Sharing out the kinetic energy in Li₂H₂⁷⁺ as a rectangle

Nuclei 1,2 (charge 1) are at height z = 0.6, 0.25 from the z axis, at azimuths 0° and 180°; nuclei 3,4 (charge 3) are at height z = −0.6, 0.25 from the z axis, at azimuths 0° and 180°. They are held fixed. An electron in ℝ³, at distances r₁, …, r₄ from them, has H = −½Δ − 1/r₁ − 1/r₂ − 3/r₃ − 3/r₄ in atomic units. How well do fragments of fewer than 4 nuclei bound its ground energy E from below?

Bounds are rounded outwards (lower ones down, upper ones up). Gaps, and the percentages of them closed, come from the printed bounds.

The point group C₂v makes the sites within {1,2} and {3,4} equivalent. The distances are
site | to 1 | to 2 | to 3 | to 4
1 | 0 | 0.5 | 1.2 | 1.3
3 | 1.2 | 1.3 | 0 | 0.5

If H is an average of Hamiltonians with charges on fewer sites, E is at least the average of their ground energies, since H's ground state is a trial state for each of these fragments. If each fragment's weight is shared among its images under C₂v, it's enough to match the total charges 2 on {1,2} and 6 on {3,4}. Single atoms do best with charge 8 each and the weights 1/4 and 3/4, which gives E ≥ −32. For more sites, a search with linear programs picks weights, and charges in steps of 0.5. Pairs are certified in spheroidal coordinates, larger fragments by Birman–Schwinger.

With nearest-neighbour pairs:
−½Δ − 4/r₁ − 4/r₂ (sites 0.5 apart) ≥ −17.65, weight 1/4
−½Δ − 4/r₃ − 4/r₄ (sites 0.5 apart) ≥ −17.65, weight 3/4
The charges add up: (1/4)(8) = 2 on {1,2}; (3/4)(8) = 6 on {3,4}. So E ≥ −(1/4)(17.65) − (3/4)(17.65) ≥ −17.65.

With all pairs:
−½Δ − 4.5/r₁ − 4.5/r₄ (sites 1.3 apart) ≥ −13.86, weight 4/9
−½Δ − 3.5/r₃ − 3.5/r₄ (sites 0.5 apart) ≥ −14.34, weight 4/9
−½Δ − 4/r₃ − 4/r₄ ≥ −17.65, weight 1/9
The charges add up: (4/9)(4.5) = 2 on {1,2}; (4/9)(4.5) + (4/9)(7) + (1/9)(8) = 6 on {3,4}. So E ≥ −(4/9)(13.86) − (4/9)(14.34) − (1/9)(17.65) ≥ −14.50.

With triples:
−½Δ − 2/r₁ − 3/r₃ − 3/r₄ (sites 1.2, 1.3, 0.5 apart) ≥ −12.89, weight 1
Its images average to H, so E ≥ −12.89.

All 4 nuclei together, with 14 Sturmian shells each, give −12.885 ≤ E ≤ −12.860 in 2.0 s. Gaps are measured from −12.860.
fragments | site sets tried | lower | gap/(−E) | previous gap closed | added time
atoms | 2 | −32 | 149% | – | –
nearest-neighbour pairs | 2 | −17.65 | 37% | 75% | 0.1 s
all pairs | 4 | −14.50 | 13% | 66% | 0.3 s
triples | 2 | −12.89 | 0.23% | 98% | 9.3 s
About 42% of the last gap is slack in the fragments' own floors, judging by uncertified energies.

By weight, the chosen pairs are 0.856 apart, against 1.00 over all 6 pairs. Searching again without one pair and its equivalents takes −14.50 to −19.55 for {3,4} and −14.67 for {1,4}. The pair bound lets each fragment choose its own state, with these uncertified moments:
state | ⟨−½Δ⟩ | ⟨1/r⟩ at 1,2 | ⟨1/r⟩ at 3,4
{1,4}, charges 4.5, 4.5 | 9.23 | 2.57 | 2.57
{3,4}, charges 3.5, 3.5 | 8.09 | – | 3.20
{3,4}, charges 4, 4 | 9.63 | – | 3.41
all 4 | 6.6 | 0.826 | 2.97
On average they pay 8.77 of kinetic energy for 23.3 of attraction, where the real state pays 6.6 for 19.5.